The three lowest ¹S levels of O⁶⁺, with the repulsion screened at κ = 15

Two electrons move in continuous space around a fixed nucleus of charge 8. In atomic units,
H = p₁²/2 + p₂²/2 − 8/r₁ − 8/r₂ + exp(−15r₁₂)/r₁₂.
The ¹S sector has L = 0, even parity and symmetry in the positions of 1 and 2. Its continuum starts at E∞ = −32, the 1s energy of O⁷⁺. Enclose its lowest levels E₁ ≤ E₂ ≤ E₃, relative to the binding energies Bₖ = E∞ − Eₖ, taking the bound on E₄ from a homotopy.

Bounds and the final ranges are rounded outwards (lower ends down, upper ends up), but Ritz values along the path to the nearest. Gaps, shortfalls and margins come from the printed numbers, unless stated otherwise.

The start. Dropping exp(−15r₁₂)/r₁₂ leaves the hydrogenic H(0), whose lowest ¹S levels are at least −64.000 (1s²), −40.000 (1s2s), −35.556 (1s3s), −34.000 (1s4s), −33.280 (1s5s), −32.889 (1s6s) and −32.654 (1s7s).

The homotopy. H(t) = H(0) + t × exp(−15r₁₂)/r₁₂ increases with t, so a lower bound on a level holds for all later t. Each step picks a t at which level j is still under the known bound ρ on level j + 1, and bounds level j by Temple's inequality, Eⱼ ≥ ⟨H⟩ − σ²/(ρ − ⟨H⟩), for a function of 95 terms with variance σ². It starts from H(0)'s level 6, and rounds each bound down:
t | known | ⟨H(t)⟩ | σ² | new
1 | E₆ ≥ −32.889 | −33.2351 | 0.0137 | E₅ ≥ −33.275
1 | E₅ ≥ −33.275 | −33.8223 | 0.0905 | E₄ ≥ −33.988
So the index falls from 6 to 4, and that level's Ritz value at t = 1 is −33.986.

The lowest Ritz values along the path, in the homotopy's space of 95 terms:
t | E₁ | E₂ | E₃ | E₄ | E₅
0 | −64.000 | −40.000 | −35.556 | −34.000 | −33.280
0.25 | −63.830 | −39.970 | −35.547 | −33.996 | −33.278
0.5 | −63.663 | −39.941 | −35.539 | −33.993 | −33.276
0.75 | −63.499 | −39.912 | −35.531 | −33.990 | −33.275
1 | −63.337 | −39.883 | −35.522 | −33.986 | −33.273

Temple and Lehmann. Take the bound on E₄ as ρ = −33.988. No level lies between E₃ and ρ, so (H − E₃)(H + 33.988) ≥ 0. Any ψ with ⟨H⟩ < −33.988 and variance σ² then gives E₃ ≥ ⟨H⟩ − σ²/(−33.988 − ⟨H⟩). Temple's bound uses the third Rayleigh–Ritz function, and Lehmann's the function that maximizes the right-hand side, among
ψ = P(Ω) exp(−8r₁ − 2.3r₂) + P(Ω − 2) exp(−12r₁ − 12r₂) + (1 ↔ 2),
where each P(n) is any polynomial of degree n in r₁, r₂, r₁₂ (absent for n < 0). The table gives the Ritz upper bound, that function's variance, the two lower bounds, and the gap from Lehmann to Ritz.
Ω | terms | Ritz | σ² | Temple | Lehmann | gap/B₃ | seconds
1 | 4 | −8.0 | 942 | – | – | – | 0.02
2 | 11 | −35.43 | 2.59 | −37.3 | −35.67 | 0.068 | 0.04
3 | 23 | −35.519 | 0.300 | −35.72 | −35.569 | 0.014 | 0.08
4 | 42 | −35.5223 | 0.0237 | −35.538 | −35.5278 | 0.0016 | 0.1
5 | 69 | −35.52236 | 0.00594 | −35.5263 | −35.5235 | 3.2e-4 | 0.4
6 | 106 | −35.52236 | 0.00180 | −35.5236 | −35.52274 | 1.1e-4 | 0.8
7 | 154 | −35.52236 | 4.95e-4 | −35.52269 | −35.52249 | 3.7e-5 | 2
Up to Ω = 1 the Ritz value exceeds −33.988, so no lower bound is given. At Ω = 3, by the unrounded values, Lehmann gives up about 0.0012 in ⟨H⟩ to cut σ² from 0.300 to 0.0763. Interval arithmetic certifies −35.52249 ≤ E₃ ≤ −35.52236, and the upper bound gives the scale B₃ ≈ 3.522.

A certificate of 10 terms:
ψ = (1 − 5.66r₂ + 7.15r₂² − 3.53r₂³ + 1.15r₂⁴) exp(−8r₁ − 2.3r₂) + (−0.0385 − 0.373r₂ + 0.461r₁₂ + 2.49r₂r₁₂ − 1.3r₁₂²) exp(−12r₁ − 12r₂) + (1 ↔ 2)
has ⟨H⟩ ≈ −35.1109 and σ² ≈ 0.477. Subtracting 0.477/1.1229 gives E₃ ≥ −35.536, which is 0.0039 B₃ short of the upper bound. Refitting without each term in turn, with unrounded coefficients, multiplies the shortfall by 2.5, 2.6, 3.9, 3.6, 1.9, 1.1, 1.1, 1.8, 1.2, 1.4.

What mattered for E₃. With the space at Ω = 6 restricted in one way at a time, the unrounded bounds lie this far from the unrounded Ritz value at Ω = 7, in units of B₃:
restriction | terms | Ritz above | Lehmann below
full space | 106 | 2.2e-7 | 1.1e-4
without exp(−12r₁ − 12r₂) | 84 | 4.3e-5 | 0.0011
no r₁₂ in P | 37 | 8.5e-5 | 0.0012
even powers of r₁₂ in P | 64 | 3.8e-5 | 0.0012
P linear in r₁₂ | 64 | 1.2e-5 | 0.0011
P quadratic in r₁₂ | 83 | 2.3e-6 | 7.4e-4

Level 2. The lower bound on E₃, rounded down, now serves as ρ = −35.53, with
ψ = P(Ω) exp(−8r₁ − 5.9r₂) + P(Ω − 2) exp(−12r₁ − 12r₂) + (1 ↔ 2).
Ω | terms | Ritz | σ² | Temple | Lehmann | gap/B₂ | seconds
1 | 4 | −37.53 | 136.6 | −106 | −64 | 3.4 | 0.01
2 | 11 | −39.74 | 18.4 | −44.2 | −40.22 | 0.061 | 0.03
3 | 23 | −39.874 | 1.63 | −40.25 | −39.916 | 0.0053 | 0.07
4 | 42 | −39.8829 | 0.121 | −39.911 | −39.8887 | 7.4e-4 | 0.1
5 | 69 | −39.88331 | 0.0119 | −39.8861 | −39.88424 | 1.2e-4 | 0.4
6 | 106 | −39.883328 | 0.001664 | −39.88372 | −39.88348 | 1.9e-5 | 0.8
7 | 154 | −39.8833291 | 3.394e-4 | −39.883408 | −39.883360 | 3.9e-6 | 2
At Ω = 2, by the unrounded values, Lehmann gives up about 0.12 in ⟨H⟩ to cut σ² from 18.4 to 2.41. So −39.883360 ≤ E₂ ≤ −39.8833291, and the upper bound gives the scale B₂ ≈ 7.883.

A certificate of 9 terms:
ψ = (r₁ + 0.0695r₁₂ − 2.7r₂² − 2.25r₁r₂ − 0.215r₁r₁₂ + 1.74r₁r₂² − 3.43r₂⁴) exp(−8r₁ − 5.9r₂) + (0.271 + 1.33r₂) exp(−12r₁ − 12r₂) + (1 ↔ 2)
has ⟨H⟩ ≈ −39.874 and σ² ≈ 0.574. Subtracting 0.574/4.344 gives E₂ ≥ −40.01, which is 0.016 B₂ short of the upper bound. Refitted without each term in turn, the shortfall grows by factors of 8.3, 2.2, 13, 3.8, 1.3, 2.3, 7.9, 36, 5.6. With so few terms the bound is still weaker than H(0)'s −40.000.

Where the slack in E₂ is. By quadrature, each range of the larger distance holds these shares of the Ritz function's probability and variance:
max(r₁, r₂) | probability at Ω = 6 | σ² at Ω = 2 | σ² at Ω = 6
below 0.06 | 0.1% | 17.1% | 13.8%
0.06 to 0.2 | 6.0% | 47.4% | 56.1%
0.2 to 0.8 | 52.9% | 27.3% | 28.5%
0.8 to 2 | 40.9% | 8.2% | 1.4%
above 2 | 0.1% | < 0.1% | 0.2%

Level 1. The lower bound on E₂, rounded down, now serves as ρ = −39.9, with
ψ = P(Ω) exp(−8r₁ − 8r₂) + P(Ω − 2) exp(−18r₁ − 18r₂) + (1 ↔ 2).
Ω | terms | Ritz | σ² | Temple | Lehmann | gap/B₁ | seconds
0 | 1 | −63.316 | 7.48 | −63.64 | −63.64 | 0.010 | 0.01
1 | 3 | −63.332 | 3.47 | −63.49 | −63.419 | 0.0028 | 0.01
2 | 8 | −63.3359 | 1.60 | −63.405 | −63.366 | 9.6e-4 | 0.03
3 | 16 | −63.3367 | 0.495 | −63.358 | −63.3457 | 2.9e-4 | 0.06
5 | 47 | −63.33697 | 0.0205 | −63.33785 | −63.33733 | 1.1e-5 | 0.2
7 | 104 | −63.3369787 | 5.15e-4 | −63.337001 | −63.3369874 | 2.8e-7 | 0.8
So −63.3369874 ≤ E₁ ≤ −63.3369787, and the upper bound gives the scale B₁ ≈ 31.34.

A certificate of 8 terms:
ψ = (1 + 0.064r₂ + 0.46r₁₂ − 1.8r₁₂² + 3.7r₁₂³ − 3.8r₁₂⁴ + 1.4r₁₂⁵) exp(−8r₁ − 8r₂) + (−1.4r₁r₂) exp(−18r₁ − 18r₂) + (1 ↔ 2)
has ⟨H⟩ ≈ −63.33331 and σ² ≈ 0.225. Subtracting 0.225/23.43331 gives E₁ ≥ −63.3430, which is 1.9e-4 B₁ short of the upper bound. Refitted without each term in turn, the shortfall grows by factors of 3400, 1.4, 35, 6.7, 2.8, 1.8, 1.4, 1.2.

Uncertified moments of three trial functions for E₁, where a cusp is the mean logarithmic slope of ψ at contact:
function | Ritz, Ω = 2 | Lehmann, Ω = 2 | Ritz, Ω = 7
⟨r₁⟩ = ⟨r₂⟩ | 0.1901 | 0.1905 | 0.1901
⟨r₁₂⟩ | 0.2781 | 0.2784 | 0.2781
⟨1/r₁₂⟩ | 4.896 | 4.879 | 4.895
cusp in r₁ (Kato's value: −8) | −7.957 | −7.996 | −8.000
cusp in r₁₂ (Kato's value: 0.5) | 0.203 | 0.339 | 0.496

What the starting level buys:
start at t = 0 | steps in t | E₄ ≥ | margin over E₃'s upper bound, in B₃
E₄ ≥ −34 | none | −34 | 0.43
E₅ ≥ −33.28 | 1 | −33.989 | 0.44
E₆ ≥ −32.889 | 1, 1 | −33.988 | 0.44
E₇ ≥ −32.654 | 1, 1, 1 | −33.988 | 0.44

What follows. One unit of energy is about 27.211 eV, and the approximate values come from the lower ends. The last 2 columns show how far each lower bound falls short of the best upper one, divided by that level's scale.
k | Bₖ | ≈ Bₖ in eV | H(0) | Lehmann
1 | 31.3369787 to 31.3369874 | 853 | 0.021 | 2.8e-7
2 | 7.8833291 to 7.8833600 | 215 | 0.015 | 3.9e-6
3 | 3.52236 to 3.52249 | 95.8 | 0.0096 | 3.7e-5
The fourth ¹S level is bound by at most 2.0.